Certified correlations of the spin-(1, ½) XXZ chain with a field along z

Each cell n ∈ ℤ has spins aₙ and bₙ of lengths 1 and ½ (ħ = 1), and

H = Σₙ [aˣₙbˣₙ + aʸₙbʸₙ + bˣₙaˣₙ₊₁ + bʸₙaʸₙ₊₁ + 2 (aᶻₙbᶻₙ + bᶻₙaᶻₙ₊₁) − aᶻₙ − bᶻₙ].

Bound the mean of O = aᶻₙ, averaged over n, in every ground state, and then other correlations.

Bounds, including those on probabilities, are rounded outwards (lower ones down, upper ones up). Widths and probabilities come from the printed bounds.

The spectrum of O runs from −1 to 1. A matrix-product state of bond dimension χ = 16 has energy at most U = −2.746024 per cell. A ground state of H is a trial state for H + tΣₙO, so if that operator's energy is at least L(t), then t⟨O⟩ ≥ L(t) − U.

For t = 0.25, that operator is the sum of the translates of

K = 0.3 (aˣ₁bˣ₁ + aʸ₁bʸ₁) + 0.7 (aˣ₂bˣ₂ + aʸ₂bʸ₂) + 0.7 (bˣ₁aˣ₂ + bʸ₁aʸ₂) + 0.3 (bˣ₂aˣ₃ + bʸ₂aʸ₃) + 0.6 aᶻ₁bᶻ₁ + 1.4 aᶻ₂bᶻ₂ + 1.4 bᶻ₁aᶻ₂ + 0.6 bᶻ₂aᶻ₃ + 0.2 aᶻ₁ − 1.15 aᶻ₂ + 0.2 aᶻ₃ − 0.5 bᶻ₁ − 0.5 bᶻ₂.

The lowest sectors of K begin at −2.481 for total Sᶻ = 0, −2.496 for 1 and −2.5164 for 2. So ⟨O⟩ ≥ (−2.517 + 2.746024)/0.25 ≥ 0.916.

For t = −0.25, take

K = 0.3 (aˣ₁bˣ₁ + aʸ₁bʸ₁) + 0.7 (aˣ₂bˣ₂ + aʸ₂bʸ₂) + 0.7 (bˣ₁aˣ₂ + bʸ₁aʸ₂) + 0.3 (bˣ₂aˣ₃ + bʸ₂aʸ₃) + 0.5 aᶻ₁bᶻ₁ + 1.5 aᶻ₂bᶻ₂ + 1.5 bᶻ₁aᶻ₂ + 0.5 bᶻ₂aᶻ₃ + 0.2 aᶻ₁ − 1.65 aᶻ₂ + 0.2 aᶻ₃ − 0.5 bᶻ₁ − 0.5 bᶻ₂.

The lowest sectors of K begin at −2.978 for total Sᶻ = 0, −2.983 for 1 and −2.984 for 2. So ⟨O⟩ ≤ (−2.984 + 2.746024)/(−0.25) ≤ 0.952.

Averaged over translations, any state's density matrix on the consecutive sites a₁, b₁, a₂, b₂, a₃, b₃, a₄ (written a₁…a₄) has equal marginals on its first and last five spins. Minimizing the energy over all such matrices, at round values of t picked with hindsight from the optimization below, gives:

t | L(t) | ⟨O⟩
−0.1 | −2.83992 | ≤ 0.9390
−0.05 | −2.79296 | ≤ 0.9388
−0.02 | −2.764828 | ≤ 0.9402
0.02 | −2.727370 | ≥ 0.9327
0.05 | −2.69932 | ≥ 0.9340
0.1 | −2.65264 | ≥ 0.9338

With t optimized for each side (in places only coarsely), and shown rounded, the interval closes as follows. Each row rests on separate certificates, which are not printed. Widths are fractions of the operator's spectral range.

best cluster tried of each length, by L(0) | L(0) | best t found (lower, upper) | ⟨O⟩ | width | time
a₁b₁a₂ | −2.851 | 0.568, −7.5 | 0.756 to 0.989 | 12% | 0.09 s
a₁…b₂ | −2.760 | 0.54, −0.99 | 0.882 to 0.957 | 3.8% | 0.1 s
a₁…a₃ | −2.74692 | 0.19, −0.23 | 0.926 to 0.944 | 0.90% | 0.3 s
a₁…b₃ | −2.74684 | 0.19, −0.22 | 0.927 to 0.944 | 0.85% | 0.6 s
a₁…a₄ | −2.746091 | 0.057, −0.057 | 0.9342 to 0.9387 | 0.23% | 19 s

Without any U, a₁…a₄ allows −1 to 1; with U = −2.49999 (χ = 1), 0.464 to 1; with U = −2.7448 (χ = 2), 0.926 to 0.946.

The same method bounds other means. The last two columns, from the density matrix that gives L(0) and from the trial state, are uncertified.

operator | spectral range | proved on a₁…a₄ | width | at L(0) | trial state
aˣₙbˣₙ + aʸₙbʸₙ | 1.414 | −0.247 to −0.235 | 0.85% | −0.241 | −0.241
aᶻₙbᶻₙ | 1 | −0.4431 to −0.4388 | 0.43% | −0.4409 | −0.4410
aᶻₙ | 2 | 0.9342 to 0.9387 | 0.23% | 0.9365 | 0.9366
bᶻₙ | 1 | −0.4387 to −0.4342 | 0.45% | −0.4365 | −0.4366
(aᶻₙ)² | 1 | 0.9403 to 0.9443 | 0.40% | 0.9423 | 0.9424
aᶻₙaᶻₙ₊₁ | 2 | 0.8730 to 0.8814 | 0.42% | 0.8773 | 0.8774
aˣₙaˣₙ₊₁ + aʸₙaʸₙ₊₁ | 2.828 | 0.0635 to 0.0696 | 0.22% | 0.0665 | 0.0658
bᶻₙbᶻₙ₊₁ | 0.5 | 0.1917 to 0.1954 | 0.74% | 0.1935 | 0.1936
bˣₙbˣₙ₊₁ + bʸₙbʸₙ₊₁ | 1 | 0.0277 to 0.0303 | 0.26% | 0.0290 | 0.0287

These averages over n have consequences. The spin aₙ has z component 0 with mean probability 5.5 to 6.0%.